Torsional levels of 5-hydroxythiazole

Let φ be the S–C–O–H dihedral angle of 5-hydroxythiazole (SMILES Oc1cncs1). In cm⁻¹, on 2π-periodic functions,

H = −F d²/dφ² + V, F = 21.4, V = 276 + 98 cos φ − 133 cos 2φ + 61 cos 3φ + 19 cos 4φ + 3 cos 5φ.

V was fitted to MP2/def2-TZVP energies along a relaxed scan (rms error under 0.5 cm⁻¹ before rounding), and F to the inverse reduced moment of inertia; the rounded numbers define H. Let E₀ < E₁ < … be the levels whose states are even in φ. Bound the ground level E₀ and the spacings above it, and find what they prove about the shape of 5-hydroxythiazole. All claims are about this model, not about experiment.

Bounds, including derived ones, the tabulated min U and any figure marked "at least", are rounded outwards (lower ones down, upper ones up). Percentages come from the printed numbers.

Between 0° and 180°, V peaks at 0° (324.0) and 95° (430.8). The well at 38° has V = 276.50 and V″ = 621.16, so its harmonic quantum is √(2·21.4·621.16) = 163.05 and its harmonic ground level 358.03. The well at 180° has V = 0.00 and V″ = 950.00, so its harmonic quantum is √(2·21.4·950.00) = 201.64 and its harmonic ground level 100.82.

For any S(φ), Barta's inequality with exp S gives E₀ ≥ min U, where U = V − 21.4(S″ + S′²). A cosine series S makes U a polynomial in cos φ, whose minimum is checked by Sturm's theorem.

S = −3.58 cos φ gives U ≈ 138.9 + 21.4 cos φ + 4.1 cos 2φ + 61.0 cos 3φ + 19.0 cos 4φ + 3.0 cos 5φ, with the minima 76.5 at 56° and 76.6 at 180°.

S = −3.708 cos φ + 0.172 cos 2φ gives a U with the minima 93.786 at 61° and 93.704 at 162°.

S = −3.71584 cos φ + 0.23604 cos 2φ + 0.027148 cos 3φ gives a U with the minima 94.4955 at 70°, 94.4954 at 148° and 94.4953 at 180°.

cosines in S | best min U found | distance to the upper bound 94.558006, relative to the zero-point energy 94.6 | time
1 | 76.4 | 19% | 70 ms
2 | 93.70 | 0.91% | 100 ms
3 | 94.495 | 0.067% | 100 ms
4 | 94.55748 | 0.00056% | 200 ms

Excited levels need another argument. Keep cos mφ for m ≤ M. Within the omitted waves H ≥ 21.4m², and only the first 5 of them couple back, so a finite matrix bounds every level from below. That floor passes E₁ only from m ≈ √(319.1/21.4) = 3.9. The upper ends are Ritz values, and the results after this table use M = 12.

M | E₀ | E₁ | time
4 | [93.7, 96.1] | [318.77, 319.29] | 5 ms
6 | [94.551, 94.585] | [319.0715, 319.0736] | 8 ms
8 | [94.55797, 94.55819] | [319.07205, 319.07232] | 7 ms
10 | [94.558005, 94.558007] | [319.072097, 319.072098] | 9 ms
12 | [94.558005, 94.558006] | [319.072097, 319.072098] | 10 ms

In this table Barta's bound with 4 cosines is passed at M = 8. The lowest harmonic level, 100.82, is too high by at least 6.2.

With E₁ in [319.072097, 319.072098], the spacing E₁ − E₀ is 224.51 to 224.52. The same truncation works in the other sector, where the bounds are subtracted before rounding. Among sin mφ, the lowest level is 173.81 to 173.82 above E₀. E₀ is about 229.4 below the lowest peak, at 0°.

Which levels belong to the well at 38°? A Ritz vector's residual, over the certified distance to the neighbouring levels, bounds the error in any probability (Davis–Kahan), here by 6×10⁻⁵. The weights from 0° to 95°, with its symmetric images, are:

level | energy | weight
E₀ | [94.558005, 94.558006] | ≤ 0.001
E₁ | [319.072097, 319.072098] | [0.987, 0.989]

So E₁ is the first of these levels to lie mostly in that range, and it is below the well's rim, 430.8. That conformer of 5-hydroxythiazole is 224.51 to 224.52 cm⁻¹ above the ground level. Against the well at 180°, the minima alone would say 276.50, and the harmonic levels 257.21.

Gaps and ratios use the printed bounds unless stated. Intermediate decimals and uncertified values are each rounded from full precision.